Beyond T2 with three-electron density matrices: ClNSi, (8e, 7o)

The model geometry is linear, with these bond lengths in Å: Si–N 1.57; N–Cl 1.63. H is the Coulomb Hamiltonian of 8 electrons in the 7 natural orbitals of a ¹A₁ CASSCF/cc-pVDZ solution, with 15 inner orbitals (9 a₁, 3 b₁, 3 b₂) kept full. This finite model is defined by its integrals in double precision, and its lower bounds say nothing about the continuum.

Orbitals (C2v labels; main atomic weights):
1 (a₁): σ on Si; Si 3s 86%, Si 3p 9%
2 (a₁): σ(Si–N); N 2s 41%, Si 3p 30%
3 (b₁), 4 (b₂): π(Si–N); N 2p 72%, Si 3p 26%
5 (b₁), 6 (b₂): π*(Si–N); Si 3p 62%, N 2p 25%, non-valence 11%
7 (a₁): σ*(Si–N); Si 3p 52%, N 2s 19%, non-valence 10%

The determinant Φ with occupations |2222000⟩ lies at −802.8027 hartree. E is H's lowest singlet eigenvalue, in millihartree (mEh) from there, and −E will be called the correlation energy. How much of the gap that the two-electron conditions leave do the four three-electron conditions close, and which of them matter?

Energy bounds are rounded outwards (lower ones down, upper ones up). The gaps and percentages that follow come from the printed numbers, except the last sentence's shares, which are rounded to add up to 100%.

⟨H⟩ is linear in the one- and two-electron density matrices (the moments), so its minimum under conditions that every state obeys is a lower bound, here certified in interval arithmetic. The minimizing moments are called the optimum. With annihilators a, occupations n = a†a and their total N, ⟨B†B⟩ ≥ 0 for any linear combination B of monomials aa (D), a†a† (Q) or a†a (G). For aaa (T1) or a†aa (T2), the three-electron terms cancel in ⟨B†B + BB†⟩ ≥ 0. The moments are spin-invariant, and obey the sum rules ⟨X(N − 8)⟩ = ⟨XS_z⟩ = 0 for X = 1 or a†a.

Full CI (142 ¹A₁ functions) gives a state Ψ with the leading weights |2222000⟩ 0.935, |2211110⟩ 0.017, |2202200⟩ 0.013, |2220020⟩ 0.013, |2112101⟩ 0.0066, |2121011⟩ 0.0066. Ψ proves E ≤ −105.5172 and is numerically exact, so a lower bound's gap to that is its own slack. With two-electron moments alone:
conditions | E ≥ | gap | gap over −E | seconds
DQG | −112.19 | 6.6728 | 6.3% | 0.1
DQG+T1 | −109.39 | 3.8728 | 3.7% | 0.3
DQG+T1+T2 | −106.182 | 0.6648 | 0.63% | 0.8

T1 and T2 each ask only that a sum of two squares be positive. With three-electron moments as further unknowns, each square can be held positive alone: ⟨B†B⟩ ≥ 0 for B of type aaa (D3) and a†a†a† (Q3), which add up to T1, and a†aa (E3) and a†a†a (F3), which add up to T2. The sum rules, now also with X = a†a†aa, tie the 56 electron triples to the 28 pairs. The unknowns grow from 209 to 2,027, and the new conditions are matrices of these sizes, by spatial symmetry.
operators | a₁ | a₂ | b₁ | b₂
D3, Q3, spin 1/2 | 32 | 24 | 28 | 28
D3, Q3, spin 3/2 | 7 | 12 | 8 | 8
E3, F3, spin 1/2 | 99 | 72 | 86 | 86
E3, F3, spin 3/2 | 39 | 36 | 36 | 36

Each line below adds some of them to DQG+T1+T2. An eigenvalue is the least value of a condition's mean square over B with coefficients of norm 1, and the last column has those below −10⁻⁵ of the conditions left out, at the optimum found. That optimum is uncertified. Its three-electron moments do not enter ⟨H⟩ and need not be unique, so one violated inequality can sometimes be mended at no cost, even where the whole condition cannot.
added | E ≥ | gap over −E | share of the DQG+T1+T2 gap closed | seconds | eigenvalues
D3 and Q3 | −106.182 | 0.63% | 0% | 7.5 | E3 −0.0034, F3 −0.0040
E3 | −105.6598 | 0.14% | 79% | 8.9 | Q3 −0.00048, F3 −0.00074
F3 | −105.5610 | 0.042% | 93% | 9.6 | D3 −0.00008, E3 −0.00028
E3 and F3 | −105.5382 | 0.020% | 97% | 11 | –
all four | −105.5377 | 0.019% | 97% | 12 | –

With D3 and Q3, the optimum violates F3, for example on orbitals 1 [σ on Si] and 5, 6 [π*(Si–N)]. Take B₁ = a†₅↑a†₆↑a₁↓, B₂ = a†₁↑a†₅↑a₆↓ and B₃ = a†₁↑a†₆↑a₅↓.
rounded mean of | Ψ | optimum
B₁†B₁ = n₁↓(1−n₅↑)(1−n₆↑) = n₁↓ − n₁↓n₅↑ − n₁↓n₆↑ + n₁↓n₅↑n₆↑ | 0.9464 | 0.9447
B₂†B₂ = (1−n₁↑)(1−n₅↑)n₆↓ | 0.0008 | 0.0007
B₃†B₃ = (1−n₁↑)n₅↓(1−n₆↑) | 0.0008 | 0.0007
B₁†B₂ = (1−n₅↑)a†₁↑a†₁↓a₆↓a₆↑ | −0.0266 | −0.0270
B₁†B₃ = −(1−n₆↑)a†₁↑a†₁↓a₅↓a₅↑ | 0.0266 | 0.0270
B₂†B₃ = −(1−n₁↑)a†₆↑a†₆↓a₅↓a₅↑ | −0.0008 | −0.0003
For B = B₁ + 13B₂ − 13B₃, the last column gives ⟨B†B⟩ = 0.9447 + 169×0.0007 + 169×0.0007 − 26×0.0270 − 26×0.0270 + 338×0.0003 = −0.1213, against 0.1040 in Ψ. T2 lets this pass, because the optimum's ⟨BB†⟩ is about 8.0, which makes up for it. Imposing this 3×3 block alone gains next to nothing.

With E3, the optimum violates F3, for example on orbitals 1 [σ on Si], 2 [σ(Si–N)] and 3 [π(Si–N)]. For B = a†₁↑a†₂↑a₃↓, B†B = (1−n₁↑)(1−n₂↑)n₃↓ = n₃↓ − n₁↑n₃↓ − n₂↑n₃↓ + n₁↑n₂↑n₃↓ has the mean 0.00002 in Ψ, but −0.00006 in that optimum. T2 lets this pass, because the optimum's ⟨BB†⟩ is about 0.024, which makes up for it. Imposing this inequality alone gives E ≥ −105.6595, closing 0.2% of the gap of that rung.

The optima can be compared with Ψ. In this selection, n with no arrow counts both spins, and S is an orbital's spin.
rounded mean of | Ψ | all four | DQG+T1+T2 | DQG
n₁ | 1.995 | 1.995 | 1.995 | 1.991
n₂ | 1.980 | 1.980 | 1.979 | 1.977
n₃, n₄ | 1.945 | 1.945 | 1.944 | 1.939
n₅, n₆ | 0.057 | 0.057 | 0.058 | 0.065
n₇ | 0.022 | 0.022 | 0.022 | 0.025
a†₅↑a†₅↓a₃↓a₃↑ | −0.116 | −0.116 | −0.117 | −0.117
a†₇↑a†₇↓a₂↓a₂↑ | −0.047 | −0.047 | −0.048 | −0.048
a†₅↑a†₅↓a₁↓a₁↑ | −0.027 | −0.027 | −0.027 | −0.039
S₃·S₅ | −0.015 | −0.015 | −0.015 | −0.016
S₂·S₇ | −0.008 | −0.008 | −0.008 | −0.008

So −105.5377 ≤ E ≤ −105.5172. The three-electron conditions divide the gap by about 0.6648/0.0205 = 32, for 15 times the run time. What is left is the sum of the certificate's squares in Ψ. In the one found, before rounding, F3 holds 76%, E3 holds 20% and Q3 holds 4%.